Bounds from concavity in the ionic Hubbard model on the sawtooth chain at n = 1

Spin-½ electrons move on an infinite one-dimensional lattice with sites A and B in each cell. Each cell's bonds, with the far end's cell offset in brackets, are of two types:
  α (base): A–A(1), with t = 1
  β (teeth): A–B, B–A(1), with t = 1.5
Coordination numbers are 4 for A, and 2 for B.

  H = −Σ_bonds t T_ij + Σ_sites [U d_i + ε n_i],

with T_ij = Σ_σ (c†_iσ c_jσ + h.c.), n_i = n_i↑ + n_i↓ and d_i = n_i↑ n_i↓. Here U = 12; ε = −0.5 on A; ε = 0.5 on B. There is n = 1 electron per site, and e is the ground-state energy per site. Let x = 0.5 be the size of ε. What do energy bounds at other values of x prove about w = ⟨∂H/∂x⟩ per site, in any ground state at x = 0.5?

Bounds on e and w are rounded outwards (lower ones down, upper ones up). Gaps come from the printed numbers.

Here w = −0.5⟨n_i on A⟩ + 0.5⟨n_i on B⟩, averaged over equivalent terms. The ground state at x = 0.5 is a trial state at any other x, so e(x) ≤ e(0.5) + (x − 0.5)w. A lower bound at a larger x therefore limits w from below, and one at a smaller x from above.

Lower bounds come from Anderson's argument. In a symmetry-averaged state equivalent terms have equal means, so one cell of H − μ Σ n_i has the same mean as any cluster operator h with the same total coefficient for each type of term. That mean is at least the lowest level of h over all particle numbers. The coefficients are optimized on the sites A0 B0 A1 B1, and then on A0 B0 A1 B1 A2 B2 A3, there with T_ij and S_i·S_j allowed on further pairs (S_i the spin at i), in 2 s a point. Sites are named by position, so B1 is site B of cell 1. Upper bounds are from matrix-product states of bond dimension up to 56. The gap between the two is given relative to the energy that the upper bound gains over uncorrelated sites, filled at random so as to minimize just the on-site terms. These have energy 0.

At x = 0.5, with sites numbered from 1 as listed, the coefficients on four sites, at μ = 7.1, round to
  h = −T_13 − 1.02 T_12 − 1.49 T_23 − 0.49 T_34 + 2.03 d_1 + 9.97 d_3 + 12.05 d_2 − 0.05 d_4 − 1.75 n_1 − 5.85 n_3 − 6.67 n_2 + 0.07 n_4.
With 0, 1, 2, … electrons the lowest levels are about 0.00, −8.13, −14.05, −15.375, −15.372, −15.368, −14.88, −10.79, −4.40. The proved minimum gives e ≥ [−15.3751 + 7.1 × 2]/2 ≥ −0.5876. A separate certificate, not shown, has less rounded coefficients, and its own minimum over all particle numbers gives −0.5860.

At x = 1, the coefficients on four sites, at μ = 7.1, round to
  h = −T_13 − T_12 − 1.5 T_23 − 0.5 T_34 + 2 d_1 + 10 d_3 + 12.05 d_2 − 0.05 d_4 − 1.85 n_1 − 6.25 n_3 − 6.17 n_2 + 0.07 n_4.
The levels are about 0.00, −8.05, −13.97, −15.389, −15.393, −15.398, −15.02, −11.09, −4.40. The proved minimum gives e ≥ [−15.3978 + 7.1 × 2]/2 = −0.5989. A separate certificate with less rounded coefficients gives −0.5964.

The table's other lower bounds, including all those on 7 sites, come from separate certificates that are not shown. Unless stated otherwise, what follows uses the better lower bound in each row.
x | lower bound, 4 sites | lower bound, 7 sites | upper bound | gap
0 | −0.5827 | −0.5220 | – | –
0.125 | −0.5829 | −0.5229 | – | –
0.25 | −0.5835 | −0.5242 | −0.5114 | 2.5%
0.375 | −0.5845 | −0.5259 | – | –
0.5 | −0.5860 | −0.5280 | −0.5152 | 2.5%
0.75 | −0.5902 | −0.5332 | – | –
1 | −0.5964 | −0.5402 | −0.5273 | 2.4%
1.5 | −0.6146 | −0.5591 | – | –
2 | −0.6416 | −0.5859 | – | –

The chords from x = 0.5 are:
  to 0: w ≤ (−0.5152 + 0.5220)/0.5 ≤ 0.014
  to 0.125: w ≤ (−0.5152 + 0.5229)/0.375 ≤ 0.021
  to 0.25: w ≤ (−0.5152 + 0.5242)/0.25 ≤ 0.036
  to 0.375: w ≤ (−0.5152 + 0.5259)/0.125 ≤ 0.086
  to 0.75: w ≥ (−0.5332 + 0.5152)/0.25 ≥ −0.072
  to 1: w ≥ (−0.5402 + 0.5152)/0.5 ≥ −0.050
  to 1.5: w ≥ (−0.5591 + 0.5152) ≥ −0.044
  to 2: w ≥ (−0.5859 + 0.5152)/1.5 ≥ −0.048
So −0.044 ≤ w ≤ 0.014, from x = 1.5 and 0. The trial state has −0.018 (uncertified). With four sites the range is −0.085 to 0.135. The short chord to 0.75 is not the best, and over so small a step the gap 0.0128 amounts to 0.051 in w.

At x = 0.25 the best chords go to 1.5 and 0: w ≥ (−0.5591 + 0.5114)/1.25 ≥ −0.039 and w ≤ (−0.5114 + 0.5220)/0.25 ≤ 0.043, against −0.012 in the trial state.
At x = 1 the best chords go to 2 and 0: w ≥ (−0.5859 + 0.5273) ≥ −0.059 and w ≤ (−0.5273 + 0.5220) ≤ −0.005, against −0.030 in the trial state.
These two ranges overlap, so they do not prove that w changes at all. Concavity also fills in the table: e(0.625) is at least the average of −0.5280 and −0.5332, so at least −0.5306, and at most −0.5152 + 0.125 × (0.014) ≤ −0.5134.